The 1sσ level of OLi¹⁰⁺ at R = 0.6 bohr

An electron in ℝ³ has H = −½Δ − 8/r_A − 3/r_B in atomic units, with A and B fixed 0.6 apart. In ξ = (r_A+r_B)/0.6 and η = (r_B−r_A)/0.6, 1sσ has axial angular momentum m = 0, no node in ξ and no node in η. We enclose the 1sσ eigenvalue E.

Bounds are rounded outwards (lower ones down, upper ones up). Gaps and percentages come from the printed numbers, unless stated otherwise.

At R = 0 the level is the 1s state of charge 11, at −121/2. At large R, 1sσ becomes A's n = 1 parabolic state with n₁ = 0, n₂ = 0, at −32. The multipole series −32 − 3/R estimates −37.000, without proof.

With E = −(50/9)p², 2r_Ar_B(H−E) splits into
X = −∂(ξ²−1)∂ + p²(ξ²−1) − 6.6ξ on ξ > 1 and Y = −∂(1−η²)∂ + p²(1−η²) − 3η on |η| < 1.
Let α be X's lowest eigenvalue, and β Y's lowest. Both grow with p, and they cancel at the p of 1sσ. So any p and λ with α ≥ λ ≥ −β prove E ≥ −(50/9)p², and the reverse inequalities prove the reverse.

For a lower bound take p = 2.59 and λ = −1.72, and put ν = 6.6/2p = 330/259 and x = 5.18(ξ−1). Expand in Laguerre functions, f = e^(−x/2) Σ cₖLₖ(x). X is the diagonal 10.36(k+1/2) − ν(ν−1) − 6.6, plus D†D with D = x d/dx + x/2 − 71/259. D†D is a sum of squares that link neighbouring k. Dropping the squares that reach k ≥ 2 can only lower X + 1.72. It leaves a diagonal tail ≥ 20.6 and this form, exact in the proof and rounded here:
−0.04928c₀² + 10.31c₁² + (0.2741c₀ + c₁)².
Gaussian elimination, here and below on the exact form, gives the pivots 0.0259 (c₀), 8.41 (c₁). Each negative one counts an eigenvalue under λ, and with no negative pivot, α ≥ −1.72.

On series Σ (2l+1)uₗPₗ(η) of Legendre polynomials, Y − 1.72 has the form Σ [(2l+1)(l²+l−4.72)uₗ² + 3(l+1)(uₗ−uₗ₊₁)² + 6.7081(l+1)(l+2)(uₗ−uₗ₊₂)²/(2l+3)]. Dropping the squares that reach l ≥ 6 leaves a tail ≥ 37.28 and this symmetric 6×6 band matrix:
l | diagonal | to l+1 | to l+2 | pivot
0 | 2.752 | −3 | −4.472 | 2.75
1 | 8.890 | −6 | −8.050 | 5.62
2 | 37.37 | −9 | −11.50 | 9.06
3 | 94.92 | −12 | −14.91 | 16.7
4 | 176.0 | −15 | – | 49.7
5 | 308.0 | – | – | 237
With no negative pivot, β ≥ 1.72 and E ≥ −(50/9)(2.59)² ≥ −37.27.

For an upper bound keep every square, but set the coefficients with k ≥ 2 or l ≥ 6 to zero, which can only raise α and β. At p = 2.57, λ = −1.72 and ν = 330/257, X + 1.72 gives
−0.1047c₀² + 10.18c₁² + (0.2840c₀ + c₁)² + (−0.7160c₁)²,
which is about −0.024 at (c₀, c₁) = (1, 0), so α < −1.72. Y − 1.72 gives Σ [(2l+1)(l²+l−4.72)uₗ² + 3(l+1)(uₗ−uₗ₊₁)² + 6.6049(l+1)(l+2)(uₗ−uₗ₊₂)²/(2l+3)], which is about −0.40 at (u₀, u₁, u₂, u₃, u₄, u₅) = (34, 19, 8, 2, 1, 0). So β < 1.72 and E < −36.69.

Keeping N Laguerre and L Legendre terms, and tuning p, gives these bounds on E. The spreads are the distances between the two bounds on α, and on β, at the true p.
N | L | α spread | β spread | lower | upper | gap/(−E) | time
0 | 0 | – | – | −123 | none | – | 7 ms
2 | 2 | 0.0003 | 5 | −92.2 | −31.3 | 164% | 7 ms
2 | 4 | 0.0003 | 0.4 | −40.3 | −36.8 | 9.4% | 7 ms
2 | 6 | 0.0003 | 0.003 | −37.072 | −37.046 | 0.070% | 7 ms
2 | 8 | 0.0003 | 6×10⁻⁶ | −37.0499 | −37.0478 | 0.0057% | 8 ms
3 | 8 | 5×10⁻⁶ | 6×10⁻⁶ | −37.048177 | −37.048099 | 0.00021% | 9 ms
4 | 10 | 2×10⁻⁷ | 4×10⁻⁹ | −37.0481074 | −37.0481062 | 3.2×10⁻⁶% | 20 ms
The first row, with no squares, solves 2p + 3.3/p − 10.89/p² = 9.6. With long cuts but one whole group of squares omitted, the bound is −79.6 without p²(1−η²) (115% too low), −43.5 without 3(1−η) (17% too low) and −37.50 without D†D (1.2% too low). The estimate −37.000 was 0.13% too high.

Uncertified, the eigenfunctions of X and Y for 1sσ have ⟨ξ⟩ = 1.203, ⟨ξ²⟩ = 1.488, ⟨η⟩ = 0.780 and ⟨η²⟩ = 0.659. So ⟨1/r_A⟩ = (10/3)(1.203 + 0.780)/(1.488 − 0.659) = 7.97, ⟨1/r_B⟩ = (10/3)(1.203 − 0.780)/(1.488 − 0.659) = 1.70. Their unrounded values give ⟨−½Δ⟩ = 31.9 and, by the virial theorem, dE/dR = 8.7.

Changing the number of ξ nodes from 0, cuts that reach a gap of 0.01% before rounding give:
level | ξ, η nodes | p | N | L | E
1sσ | 0, 0 | 2.6 | 2 | 7 | [−37.051, −37.047]
2sσ | 1, 0 | 1.4 | 4 | 6 | [−11.035, −11.033]
3sσ | 2, 0 | 0.98 | 5 | 5 | [−5.3687, −5.3681]
4sσ | 3, 0 | 0.76 | 7 | 5 | [−3.1786, −3.1784]
5sσ | 4, 0 | 0.62 | 13 | 5 | [−2.1015, −2.1014]
Written as −121/(2(n−δ)²), their midpoints have the quantum defects δ ≈ −0.278, −0.342, −0.357, −0.363 and −0.366.